The magnetization curve of a spin-(3/2, ½, ½) Heisenberg strip with three sites, one square and one pendant spin per cell

Each cell n ∈ ℤ has spins aₙ, bₙ and cₙ of lengths 3/2, ½ and ½ (ħ = 1), and

H = H₀ − h Sᶻ_total, with H₀ = Σₙ [aₙ·bₙ + 0.75 (aₙ·aₙ₊₁ + bₙ·bₙ₊₁) + bₙ·cₙ].

Bound M, the ground state's Sᶻ per cell, for h ≥ 0.

Bounds on energies, M and h are rounded outwards (lower ones down, upper ones up). Widths come from the printed bounds.

Let e(h) be the ground-state energy per cell. At h = 3.5, the translates of

K = 0.5 a₁·b₁ + 0.5 a₂·b₂ + 0.75 a₁·a₂ + b₁·c₁ + 0.75 b₁·b₂ − 1.75 aᶻ₁ − 1.75 aᶻ₂ − 2 bᶻ₁ − 1.5 bᶻ₂ − 3.5 cᶻ₁

add up to H. The lowest sectors of K begin at −6.774 for total Sᶻ = 3/2 (20 states), −7.122 for 5/2 (12), −6.829 for 7/2 (5) and −5.875 for 9/2 (1). So e(3.5) ≥ −7.122.

Below, L ≤ e comes in the same way from clusters of up to seven spins, with the best added operator that cancels between translates. These are separate certificates, which are not printed, and L(3.5) = −6.913 improves on the bound from K. A matrix-product state with ⟨H₀⟩ ≤ ε and magnetization m (both rounded safely) gives e ≤ U = ε − hm, rounded up. Reversing all spins shows that M ≥ 0 for h > 0. A ground state at h is a trial state at h′, so (h′ − h)M ≤ U(h) − L(h′), and the best h′ on each side gives the last column. A cluster certificate proves M = 2.5 for h > 5.405.

h | ε | m | U | L | proved M
0 | −3.547 | 0 | −3.547 | −3.719 | within ±0.53
0.5 | −3.4445 | 0.4176 | −3.6533 | −3.811 | 0 to 0.81
1 | −3.2657 | 0.6632 | −3.9289 | −4.082 | 0.23 to 1.01
1.5 | −3.0245 | 0.8564 | −4.3091 | −4.45501 | 0.49 to 1.20
2 | −2.6911 | 1.0469 | −4.7849 | −4.931 | 0.70 to 1.39
2.5 | −2.2589 | 1.239 | −5.3564 | −5.501 | 0.90 to 1.56
3 | −1.7241 | 1.4334 | −6.0243 | −6.169 | 1.09 to 1.76
3.5 | −1.084 | 1.6304 | −6.7904 | −6.913 | 1.28 to 1.91
4 | −0.3346 | 1.8301 | −7.655 | −7.781 | 1.48 to 2.09
4.5 | 0.5301 | 2.0336 | −8.6211 | −8.7 | 1.70 to 2.26
5 | 1.521 | 2.2421 | −9.6895 | −9.77 | 1.97 to 2.38
5.5 | 2.875 | 2.5 | −10.875 | −10.875 | 2.5

The trial magnetization rises at every step of this grid until it saturates.

At h = 2.5, the rows 1.5 and 3.5 give (−4.45501 + 5.3564)/1 ≤ M ≤ (−5.3564 + 6.913)/1. That interval depends on the cluster (a run of sites in the order a₁, b₁, c₁, a₂, …) as follows. The row a₁…b₂ beats the −7.122 of K on the same cluster, because K has only simple weights and no other added operator.

best of up to three clusters of each length, by the sum of both L | L(1.5) | L(3.5) | M(2.5) | width, as a part of saturation | time
a₁…b₂ | −4.804 | −7.121 | 0.55 to 1.77 | 49% | 0.3 s
a₁…c₂ | −4.796 | −7.12 | 0.56 to 1.77 | 48% | 0.4 s
a₁…a₃ | −4.45501 | −6.913 | 0.90 to 1.56 | 26% | 4 s

The rounded table can't prove an exactly flat plateau, but it limits how wide one can be. A state of magnetization M has ⟨H₀⟩ ≥ L + hM for every row of the first table. To be a ground state it must lie at or below every trial energy, which is possible only between the fields listed here for chosen values of M.

M | ⟨H₀⟩ ≥ | lowest h | highest h
1/2 | −3.561 | 0 | (−3.0245 + 3.561)/(0.8564 − 0.5) ≤ 1.51
3/2 | −1.663 | (−1.663 + 2.2589)/(1.5 − 1.239) ≥ 2.28 | (−0.3346 + 1.663)/(1.8301 − 1.5) ≤ 4.03